# A lower bound from local energies: H₄⁻ on a triangular lattice with spacing 0.95 Å

H₄⁻, on the sites (0,0), (0,1), (1,1), (1,2) of a triangular lattice (axes at 60°) with spacing 0.95 Å. We keep all 5 electrons, in 4 atom-centred combinations of ROHF/cc-pVDZ orbitals of the doublet. They are 1 = s(H1), 2 = s(H2), 3 = s(H3), 4 = s(H4). Only the Coulomb integrals (pp|qq) are kept, and the mean field of the others is included in h. Off-diagonal elements of h that are smaller than 30 millihartree are dropped.

H = Σ h_pq E_pq + ½ Σ (pq|rs) (E_pq E_rs − δ_qr E_ps), where E_pq = a†_p↑ a_q↑ + a†_p↓ a_q↓. It is defined by these rounded integrals, in units of 5 millihartree, with h_pq = h_qp and (pq|rs) = (qp|rs) = (rs|pq). Any others are zero.
h11 = −260, h22 = −320, h33 = −320, h44 = −260, h12 = −49, h23 = −61, h34 = −49
(11|11) = 112, (11|22) = 77, (11|33) = 56, (11|44) = 38, (22|22) = 155, (22|33) = 90, (22|44) = 56, (33|33) = 155, (33|44) = 77, (44|44) = 112

Proved bounds are rounded outwards, and the gaps between them come from the printed numbers. Means, estimates and other approximate numbers below are rounded one at a time, so a list of them can miss its exact total in the last digit, and one that shows as zero may just be small. The bounds and gains that are used to compare choices come from unrounded coefficients, so a proof with rounded ones can differ from them. Choices that are combined are tuned again together, so their gains do not simply add.

The aim is to bound the lowest energy E with three up and two down electrons from below, using only a guess at the sizes of the ground state's amplitudes.

## A trial state

For an upper bound use a Gutzwiller state ψ. Start from the determinant with these molecular orbitals, given as unnormalized combinations of orbitals 1 to 4:
two electrons in each of (20, 15, 5, −4) and (−4, 5, 15, 20)
one up electron in (5, −4, −4, 5)
Expand it in occupations of the original orbitals, and multiply each term by g_p for every doubly occupied p, with g = (0.7, 0.85, 0.85, 0.7).
Let z1 be the number of electrons in orbital 1 minus one, m1 its up electrons minus its down electrons, and so on. Summing exactly over the determinants of ψ gives, after rounding,
⟨z⟩ ≈ (0.44, 0.06, 0.06, 0.44)
⟨z²⟩ ≈ (0.50, 0.44, 0.44, 0.50)
The off-diagonal elements of h contribute −200.115 to its energy and the rest of H −714.306, both rounded up, so E ≤ −914.42.

## One square for each pair of determinants

Choose any positive number u_I for each determinant I. If H connects I and J by the element t, take the vector v = u_J |I⟩ ± u_I |J⟩, with the sign of t. The nonnegative operator |t| v v†/(u_I u_J) has that same element, and has |t| u_J/u_I and |t| u_I/u_J on its diagonal. Subtracting one of these for every such pair leaves a diagonal operator, with the values
e_I = H_II − Σ_J |H_IJ| u_J/u_I, summed over J ≠ I.
So E is at least the lowest of these local energies, which is Barta's inequality. The off-diagonal elements of H are the h_pq, for an electron that moves between p and q. Measure the local energies from −743, the lowest H_II, and write a determinant by what each orbital holds.

Taking every u = 1 gives Gershgorin's bound.

The lowest local energies are those of these determinants, and of any with the same sum:
|2↑↓↑⟩: 0 − 3·49 − 2·61 = −269
|20↑2⟩: 25 − 3·49 − 61 = −183
|202↑⟩: 44 − 3·49 − 2·61 = −225
So E ≥ −743 − 269 = −1012. The mean local energy, weighted by u², is about −134.08.
That mean is the energy of u itself when the signs are ignored, so no choice of u can give a bound above it.

## Improving the guess

Raising u for a determinant raises its own local energy and lowers its neighbours'. So u should grow where the local energy is lowest. Take u to be a product of factors g^f, like a Jastrow factor, where each f is a simple function of the occupations. These are the families to try:
- each orbital's charge: z1, z2, z3, z4
- Gutzwiller factors: z1², z2², z3², z4²
- each orbital's spin: m1, m2, m3, m4
- spins across the strong hops: m1 m2, m2 m3, m3 m4
- charges across the strong hops: z1 z2, z2 z3, z3 z4
- both ends of a strong hop charged: z1² z2², z2² z3², z3² z4²
- other pairs of charges: z1 z3, z1 z4, z2 z4
A family is promising if it accounts for much of the variation in the local energy. So each round shows the share of its variance, weighted by u², that a least-squares fit gains from the family. But the bound depends only on the lowest local energies, so a family helps only if it tells those determinants from their neighbours. The last column is the lowest local energy with that family added, when all the g are tuned to make it highest (computed, not proved). We take the best by that column, for up to four rounds. After each choice we tune the g with a preference for values near 1, round them, and then adjust them in steps of 0.01 to raise the bound. That preference, as well as the rounding, can leave the bound below the value in the table.

## Round 1

| family | share of the variance | lowest local energy |
| --- | --- | --- |
| each orbital's charge | 37% | −260.6 |
| Gutzwiller factors | 19% | −248.0 |
| each orbital's spin | 4% | −260.6 |
| spins across the strong hops | 34% | −239.7 |
| charges across the strong hops | 30% | −256.2 |
| both ends of a strong hop charged | 18% | −232.9 |
| other pairs of charges | 68% | −269.0 |

Take both ends of a strong hop charged. Tuning, rounding and adjusting the g gives
u = 0.73^(z1² z2²) · 1.27^(z2² z3²) · 0.73^(z3² z4²)

The lowest local energies are those of these determinants, and of any with the same sum, where the ratios are shown rounded:
|2↑↓↑⟩: 0 − 122·0.9271 − 98·0.7300 − 49·1.0000 ≈ −233.65
|20↑2⟩: 25 − 98·1.3699 − 49·1.2700 − 61·1.0000 ≈ −232.48
|202↑⟩: 44 − 220·1.07863 − 49·0.78740 ≈ −231.88
So E ≥ −743 − 233.65 = −976.65. The mean local energy, weighted by u², is about −138.52.

## Round 2

| family | share of the variance | lowest local energy |
| --- | --- | --- |
| each orbital's charge | 38% | −216.9 |
| Gutzwiller factors | 3% | −217.5 |
| each orbital's spin | 7% | −232.7 |
| spins across the strong hops | 24% | −203.3 |
| charges across the strong hops | 65% | −217.2 |
| other pairs of charges | 64% | −205.8 |

Take spins across the strong hops. Tuning, rounding and adjusting the g gives
u = 1.22^(z1² z2²) · 1.19^(z2² z3²) · 1.22^(z3² z4²) · 0.77^(m1 m2) · 0.73^(m2 m3) · 0.77^(m3 m4)

The lowest local energies are those of these determinants, and of any with the same sum, where the ratios are shown rounded:
|2↓↑↑⟩: 0 − 122·1.3764 − 49·0.7300 ≈ −203.69
|20↑2⟩: 25 − 49·1.4582 − 61·1.0000 − 49·1.1900 − 49·0.7771 ≈ −203.84
|202↑⟩: 44 − 98·0.89455 − 61·1.22540 − 61·0.72654 − 49·0.84034 ≈ −203.91
So E ≥ −743 − 203.92 = −946.92. The mean local energy, weighted by u², is about −139.09.

## Round 3

| family | share of the variance | lowest local energy |
| --- | --- | --- |
| each orbital's charge | 37% | −197.9 |
| Gutzwiller factors | 1% | −202.9 |
| each orbital's spin | 1% | −202.4 |
| charges across the strong hops | 62% | −191.4 |
| other pairs of charges | 59% | −179.3 |

Take other pairs of charges. Tuning, rounding and adjusting the g gives
u = 1.03^(z1² z2²) · 1.04^(z2² z3²) · 1.03^(z3² z4²) · 0.76^(m1 m2) · 0.75^(m2 m3) · 0.76^(m3 m4) · 1.55^(z1 z3) · 2.26^(z1 z4) · 1.55^(z2 z4)

The lowest local energies are those of these determinants, and of any with the same sum, where the ratios are shown rounded:
|2↑↓↑⟩: 0 − 61·0.94641 − 49·0.85603 − 49·0.75000 − 61·0.39393 − 49·0.40266 ≈ −180.19
|20↑2⟩: 25 − 61·1.0000 − 49·1.1682 − 49·1.1056 − 49·0.6571 ≈ −179.61
|202↑⟩: 44 − 98·0.7925 − 61·1.0566 − 49·0.9045 − 61·0.6103 ≈ −179.67
So E ≥ −743 − 180.19 = −923.19. The mean local energy, weighted by u², is about −168.68.

## Round 4

| family | share of the variance | lowest local energy |
| --- | --- | --- |
| each orbital's charge | 35% | −179.1 |
| Gutzwiller factors | 17% | −179.2 |
| each orbital's spin | 8% | −179.0 |
| charges across the strong hops | 19% | −178.0 |

Take charges across the strong hops. Tuning, rounding and adjusting the g gives
u = 0.83^(z1² z2²) · 0.92^(z2² z3²) · 0.83^(z3² z4²) · 0.76^(m1 m2) · 0.74^(m2 m3) · 0.76^(m3 m4) · 1.27^(z1 z3) · 1.91^(z1 z4) · 1.27^(z2 z4) · 0.82^(z1 z2) · 0.7^(z2 z3) · 0.82^(z3 z4)

The lowest local energies are those of these determinants, and of any with the same sum, where the ratios are shown rounded:
|2↑↓↑⟩: 0 − 61·0.950 − 49·0.856 − 49·0.740 − 61·0.396 − 49·0.379 ≈ −178.88
|2↓↑↑⟩: 0 − 61·1.6450 − 61·0.6858 − 49·0.7400 ≈ −178.44
|20↑2⟩: 25 − 61·1.00000 − 49·1.16805 − 49·1.10985 − 49·0.63962 ≈ −178.96
So E ≥ −743 − 178.96 = −921.96. The mean local energy, weighted by u², is about −169.37.

## Where the slack is

The bound is about 7.54 below the upper bound. In ψ the squares account for 1.66 of that, and local energies above the lowest for 5.88. A perfect u would make all the local energies equal, and give about −914.99 (computed, not proved), which is the lowest energy if every off-diagonal element of H is made negative. That is E itself, to these digits, so the fermions' signs cost nothing here.

## Result

So −921.96 ≤ E ≤ −914.42 is proved for this Hamiltonian. The window is 7.54 wide (about 38 millihartree). Diagonalizing in floating point gives E ≈ −914.99, which isn't part of the proof.

# The same method for H₄⁻ on a triangular lattice with spacing 1.20 Å

H₄⁻, on the sites (0,0), (0,1), (1,1), (1,2) of a triangular lattice (axes at 60°) with spacing 1.20 Å. We keep all 5 electrons, in 4 atom-centred combinations of ROHF/cc-pVDZ orbitals of the doublet. They are 1 = s(H1), 2 = s(H2), 3 = s(H3), 4 = s(H4). Only the Coulomb integrals (pp|qq) are kept, and the mean field of the others is included in h. Off-diagonal elements of h that are smaller than 30 millihartree are dropped.

H = Σ h_pq E_pq + ½ Σ (pq|rs) (E_pq E_rs − δ_qr E_ps), where E_pq = a†_p↑ a_q↑ + a†_p↓ a_q↓. It is defined by these rounded integrals, in units of 5 millihartree, with h_pq = h_qp and (pq|rs) = (qp|rs) = (rs|pq). Any others are zero.
h11 = −245, h22 = −295, h33 = −295, h44 = −245, h12 = −35, h23 = −41, h34 = −35
(11|11) = 116, (11|22) = 71, (11|33) = 48, (11|44) = 31, (22|22) = 144, (22|33) = 78, (22|44) = 48, (33|33) = 144, (33|44) = 71, (44|44) = 116

The aim is to bound the lowest energy E with three up and two down electrons from below, using only a guess at the sizes of the ground state's amplitudes.

## A trial state

For an upper bound use a Gutzwiller state ψ. Start from the determinant with these molecular orbitals, given as unnormalized combinations of orbitals 1 to 4:
two electrons in each of (20, 14, 5, −3) and (−3, 5, 14, 20)
one up electron in (10, −9, −9, 10)
Expand it in occupations of the original orbitals, and multiply each term by g_p for every doubly occupied p, with g = (0.6, 0.8, 0.8, 0.6).
Summing exactly over the determinants of ψ gives, after rounding,
⟨z⟩ ≈ (0.43, 0.07, 0.07, 0.43)
⟨z²⟩ ≈ (0.48, 0.42, 0.42, 0.48)
The off-diagonal elements of h contribute −138.009 to its energy and the rest of H −686.586, both rounded up, so E ≤ −824.59.

## One square for each pair of determinants

The off-diagonal elements of H are the h_pq, for an electron that moves between p and q. Measure the local energies from −712, the lowest H_II, and write a determinant by what each orbital holds.

Taking every u = 1 gives Gershgorin's bound.

The lowest local energies are those of these determinants, and of any with the same sum:
|2↑↓↑⟩: 0 − 3·35 − 2·41 = −187
|↑2↑↓⟩: 25 − 3·35 − 41 = −121
|202↑⟩: 43 − 3·35 − 2·41 = −144
So E ≥ −712 − 187 = −899. The mean local energy, weighted by u², is about −80.92.

## Improving the guess

Take u to be a product of factors g^f, like a Jastrow factor, where each f is a simple function of the occupations. These are the families to try:
- each orbital's charge: z1, z2, z3, z4
- Gutzwiller factors: z1², z2², z3², z4²
- each orbital's spin: m1, m2, m3, m4
- spins across the strong hops: m1 m2, m2 m3, m3 m4
- charges across the strong hops: z1 z2, z2 z3, z3 z4
- both ends of a strong hop charged: z1² z2², z2² z3², z3² z4²
- other pairs of charges: z1 z3, z1 z4, z2 z4
The last column is the lowest local energy with that family added, when all the g are tuned to make it highest (computed, not proved).

## Round 1

| family | share of the variance | lowest local energy |
| --- | --- | --- |
| each orbital's charge | 31% | −181.0 |
| Gutzwiller factors | 29% | −166.9 |
| each orbital's spin | 3% | −181.0 |
| spins across the strong hops | 31% | −158.6 |
| charges across the strong hops | 23% | −174.9 |
| both ends of a strong hop charged | 29% | −156.0 |
| other pairs of charges | 73% | −187.0 |

Take both ends of a strong hop charged. Tuning, rounding and adjusting the g gives
u = 0.69^(z1² z2²) · 1.28^(z2² z3²) · 0.69^(z3² z4²)

The lowest local energies are those of these determinants, and of any with the same sum, where the ratios are shown rounded:
|2↑↓↑⟩: 0 − 82·0.8832 − 70·0.6900 − 35·1.0000 ≈ −155.72
|20↑2⟩: 31 − 70·1.4493 − 35·1.2800 − 41·1.0000 ≈ −156.25
|202↑⟩: 43 − 152·1.13225 − 35·0.78125 ≈ −156.45
So E ≥ −712 − 156.45 = −868.45. The mean local energy, weighted by u², is about −87.50.

## Round 2

| family | share of the variance | lowest local energy |
| --- | --- | --- |
| each orbital's charge | 34% | −142.9 |
| Gutzwiller factors | 2% | −145.5 |
| each orbital's spin | 5% | −155.9 |
| spins across the strong hops | 17% | −136.0 |
| charges across the strong hops | 66% | −144.4 |
| other pairs of charges | 66% | −135.9 |

Take other pairs of charges. Tuning, rounding and adjusting the g gives
u = 0.58^(z1² z2²) · 1.08^(z2² z3²) · 0.58^(z3² z4²) · 1.61^(z1 z3) · 2.31^(z1 z4) · 1.61^(z2 z4)

The lowest local energies are those of these determinants, and of any with the same sum, where the ratios are shown rounded:
|20↑2⟩: 31 − 70·1.20167 − 35·1.21189 − 41·1.00000 ≈ −136.53
|202↑⟩: 43 − 152·0.99157 − 35·0.82516 ≈ −136.60
|220↑⟩: 89 − 82·2.57024 − 35·0.40083 ≈ −135.79
So E ≥ −712 − 136.6 = −848.6. The mean local energy, weighted by u², is about −103.47.

## Round 3

| family | share of the variance | lowest local energy |
| --- | --- | --- |
| each orbital's charge | 9% | −128.4 |
| Gutzwiller factors | 7% | −127.9 |
| each orbital's spin | 13% | −135.9 |
| spins across the strong hops | 55% | −118.0 |
| charges across the strong hops | 1% | −135.7 |

Take spins across the strong hops. Tuning, rounding and adjusting the g gives
u = 0.94^(z1² z2²) · 1.02^(z2² z3²) · 0.94^(z3² z4²) · 1.66^(z1 z3) · 2.51^(z1 z4) · 1.66^(z2 z4) · 0.74^(m1 m2) · 0.77^(m2 m3) · 0.74^(m3 m4)

The lowest local energies are those of these determinants, and of any with the same sum, where the ratios are shown rounded:
|2↓↑↑⟩: 0 − 41·1.6561 − 35·0.7700 − 41·0.6010 ≈ −119.49
|2↑↓↑⟩: 0 − 41·0.907 − 35·0.810 − 35·0.770 − 41·0.329 − 35·0.354 ≈ −118.37
|20↑2⟩: 31 − 35·1.2348 − 41·1.0000 − 35·1.1198 − 35·0.7321 ≈ −118.03
So E ≥ −712 − 119.5 = −831.5. The mean local energy, weighted by u², is about −111.28.

## Round 4

| family | share of the variance | lowest local energy |
| --- | --- | --- |
| each orbital's charge | 28% | −118.0 |
| Gutzwiller factors | 21% | −117.9 |
| each orbital's spin | 10% | −117.7 |
| charges across the strong hops | 8% | −117.2 |

Take charges across the strong hops. Tuning, rounding and adjusting the g gives
u = 0.75^(z1² z2²) · 0.94^(z2² z3²) · 0.75^(z3² z4²) · 1.34^(z1 z3) · 2.05^(z1 z4) · 1.34^(z2 z4) · 0.75^(m1 m2) · 0.76^(m2 m3) · 0.75^(m3 m4) · 0.81^(z1 z2) · 0.73^(z2 z3) · 0.81^(z3 z4)

The lowest local energies are those of these determinants, and of any with the same sum, where the ratios are shown rounded:
|2↑↓↑⟩: 0 − 41·0.91067 − 35·0.80742 − 35·0.76000 − 41·0.33275 − 35·0.34499 ≈ −117.91
|2↓↑↑⟩: 0 − 41·1.6190 − 35·0.7600 − 41·0.5916 ≈ −117.23
|20↑2⟩: 31 − 35·1.2385 − 41·1.0000 − 35·1.1279 − 35·0.7154 ≈ −117.86
So E ≥ −712 − 117.92 = −829.92. The mean local energy, weighted by u², is about −111.48.

## Where the slack is

The bound is about 5.33 below the upper bound. In ψ the squares account for 1.36 of that, and local energies above the lowest for 3.97. A perfect u would make all the local energies equal, and give about −825.19 (computed, not proved), which is the lowest energy if every off-diagonal element of H is made negative. That is E itself, to these digits, so the fermions' signs cost nothing here.

## Result

So −829.92 ≤ E ≤ −824.59 is proved for this Hamiltonian. The window is 5.33 wide (about 27 millihartree). Diagonalizing in floating point gives E ≈ −825.19, which isn't part of the proof.

# The same method for H₄⁻ on a triangular lattice with spacing 2.20 Å

H₄⁻, on the sites (0,0), (0,1), (1,1), (1,2) of a triangular lattice (axes at 60°) with spacing 2.20 Å. We keep all 5 electrons, in 4 atom-centred combinations of ROHF/cc-pVDZ orbitals of the doublet. They are 1 = s(H1), 2 = s(H2), 3 = s(H3), 4 = s(H4). Only the Coulomb integrals (pp|qq) are kept, and the mean field of the others is included in h. Off-diagonal elements of h that are smaller than 30 millihartree are dropped.

H = Σ h_pq E_pq + ½ Σ (pq|rs) (E_pq E_rs − δ_qr E_ps), where E_pq = a†_p↑ a_q↑ + a†_p↓ a_q↓. It is defined by these rounded integrals, in units of 5 millihartree, with h_pq = h_qp and (pq|rs) = (qp|rs) = (rs|pq). Any others are zero.
h11 = −193, h22 = −225, h33 = −225, h44 = −193, h12 = −10, h23 = −12, h34 = −10
(11|11) = 111, (11|22) = 47, (11|33) = 28, (11|44) = 18, (22|22) = 119, (22|33) = 49, (22|44) = 28, (33|33) = 119, (33|44) = 47, (44|44) = 111

The aim is to bound the lowest energy E with three up and two down electrons from below, using only a guess at the sizes of the ground state's amplitudes.

## A trial state

For an upper bound use a Gutzwiller state ψ. Start from the determinant with these molecular orbitals, given as unnormalized combinations of orbitals 1 to 4:
two electrons in each of (5, 3, 1, −1) and (−1, 1, 3, 5)
one up electron in (1, −1, −1, 1)
Expand it in occupations of the original orbitals, and multiply each term by g_p for every doubly occupied p, with g = (0.2, 0.4, 0.4, 0.2).
Summing exactly over the determinants of ψ gives, after rounding,
⟨z⟩ ≈ (0.28, 0.22, 0.22, 0.28)
⟨z²⟩ ≈ (0.29, 0.31, 0.31, 0.29)
The off-diagonal elements of h contribute −30.726 to its energy and the rest of H −598.758, both rounded up, so E ≤ −629.48.

## One square for each pair of determinants

The off-diagonal elements of H are the h_pq, for an electron that moves between p and q. Measure the local energies from −608, the lowest H_II, and write a determinant by what each orbital holds.

Taking every u = 1 gives Gershgorin's bound.

The lowest local energies are those of these determinants, and of any with the same sum:
|2↑↓↑⟩: 0 − 3·10 − 2·12 = −54
|2↓↑↑⟩: 0 − 2·12 − 10 = −34
|↑2↑↓⟩: 7 − 3·10 − 12 = −35
So E ≥ −608 − 54 = −662. The mean local energy, weighted by u², is about 5.58.

## Improving the guess

Take u to be a product of factors g^f, like a Jastrow factor, where each f is a simple function of the occupations. These are the families to try:
- each orbital's charge: z1, z2, z3, z4
- Gutzwiller factors: z1², z2², z3², z4²
- each orbital's spin: m1, m2, m3, m4
- spins across the strong hops: m1 m2, m2 m3, m3 m4
- charges across the strong hops: z1 z2, z2 z3, z3 z4
- both ends of a strong hop charged: z1² z2², z2² z3², z3² z4²
- other pairs of charges: z1 z3, z1 z4, z2 z4
The last column is the lowest local energy with that family added, when all the g are tuned to make it highest (computed, not proved).

## Round 1

| family | share of the variance | lowest local energy |
| --- | --- | --- |
| each orbital's charge | 11% | −52.3 |
| Gutzwiller factors | 71% | −34.8 |
| each orbital's spin | 1% | −52.3 |
| spins across the strong hops | 20% | −32.6 |
| charges across the strong hops | 3% | −43.0 |
| both ends of a strong hop charged | 72% | −30.9 |
| other pairs of charges | 58% | −54.0 |

Take both ends of a strong hop charged. Tuning, rounding and adjusting the g gives
u = 0.35^(z1² z2²) · 1.66^(z2² z3²) · 0.35^(z3² z4²)

The lowest local energies are those of these determinants, and of any with the same sum, where the ratios are shown rounded:
|2↑↓↑⟩: 0 − 24·0.581 − 10·1.000 − 20·0.350 ≈ −30.94
|202↑⟩: 51 − 44·1.7212 − 10·0.6024 ≈ −30.76
|20↑2⟩: 55 − 20·2.857 − 10·1.660 − 12·1.000 ≈ −30.74
So E ≥ −608 − 30.95 = −638.95. The mean local energy, weighted by u², is about −14.90.

## Round 2

| family | share of the variance | lowest local energy |
| --- | --- | --- |
| each orbital's charge | 10% | −28.2 |
| Gutzwiller factors | 0% | −29.3 |
| each orbital's spin | 2% | −30.7 |
| spins across the strong hops | 4% | −27.9 |
| charges across the strong hops | 48% | −27.3 |
| other pairs of charges | 49% | −26.0 |

Take other pairs of charges. Tuning, rounding and adjusting the g gives
u = 0.29^(z1² z2²) · 1.27^(z2² z3²) · 0.29^(z3² z4²) · 1.7^(z1 z3) · 2.23^(z1 z4) · 1.7^(z2 z4)

The lowest local energies are those of these determinants, and of any with the same sum, where the ratios are shown rounded:
|2↑↓↑⟩: 0 − 10·1.000 − 12·0.626 − 10·0.380 − 12·0.217 − 10·0.221 ≈ −26.13
|202↑⟩: 51 − 44·1.597 − 10·0.608 ≈ −25.35
|20↑2⟩: 55 − 20·2.6287 − 10·1.6459 − 12·1.0000 ≈ −26.03
So E ≥ −608 − 26.13 = −634.13. The mean local energy, weighted by u², is about −20.94.

## Round 3

| family | share of the variance | lowest local energy |
| --- | --- | --- |
| each orbital's charge | 0% | −24.8 |
| Gutzwiller factors | 0% | −25.0 |
| each orbital's spin | 26% | −25.7 |
| spins across the strong hops | 58% | −23.7 |
| charges across the strong hops | 3% | −26.0 |

Take spins across the strong hops. Tuning, rounding and adjusting the g gives
u = 0.42^(z1² z2²) · 1.05^(z2² z3²) · 0.42^(z3² z4²) · 1.76^(z1 z3) · 2.13^(z1 z4) · 1.76^(z2 z4) · 0.78^(m1 m2) · 0.91^(m2 m3) · 0.78^(m3 m4)

The lowest local energies are those of these determinants, and of any with the same sum, where the ratios are shown rounded:
|2↑↓↑⟩: 0 − 10·0.910 − 12·0.551 − 10·0.361 − 10·0.246 − 12·0.178 ≈ −23.92
|↑2↓↑⟩: 7 − 12·1.0000 − 10·1.0989 − 10·0.6054 − 10·0.1954 ≈ −24.00
|220↑⟩: 89 − 12·5.6226 − 12·3.4208 − 10·0.4471 ≈ −23.99
So E ≥ −608 − 24 = −632. The mean local energy, weighted by u², is about −21.40.

## Round 4

| family | share of the variance | lowest local energy |
| --- | --- | --- |
| each orbital's charge | 0% | −23.7 |
| Gutzwiller factors | 0% | −23.4 |
| each orbital's spin | 11% | −23.2 |
| charges across the strong hops | 0% | −23.6 |

Take each orbital's spin. Tuning, rounding and adjusting the g gives
u = 0.41^(z1² z2²) · 1.12^(z2² z3²) · 0.41^(z3² z4²) · 1.69^(z1 z3) · 2.08^(z1 z4) · 1.69^(z2 z4) · 0.85^(m1 m2) · 0.83^(m2 m3) · 0.85^(m3 m4) · 1.07^(m1) · 0.94^(m2) · 0.94^(m3) · 1.07^(m4)

The lowest local energies are those of these determinants, and of any with the same sum, where the ratios are shown rounded:
|2↑↓↑⟩: 0 − 10·0.9448 − 12·0.5475 − 10·0.3128 − 12·0.1917 − 10·0.2065 ≈ −23.51
|2↑↑↓⟩: 0 − 10·1.3714 − 10·0.5882 − 10·0.3883 ≈ −23.48
|20↑2⟩: 55 − 10·3.197 − 10·1.751 − 10·1.700 − 12·1.000 ≈ −23.48
So E ≥ −608 − 23.52 = −631.52. The mean local energy, weighted by u², is about −21.83.

## Where the slack is

The bound is about 2.04 below the upper bound. In ψ the squares account for 0.76 of that, and local energies above the lowest for 1.28. A perfect u would make all the local energies equal, and give about −630.14 (computed, not proved), which is the lowest energy if every off-diagonal element of H is made negative. That is E itself, to these digits, so the fermions' signs cost nothing here.

## Result

So −631.52 ≤ E ≤ −629.48 is proved for this Hamiltonian. The window is 2.04 wide (about 10 millihartree). Diagonalizing in floating point gives E ≈ −630.14, which isn't part of the proof.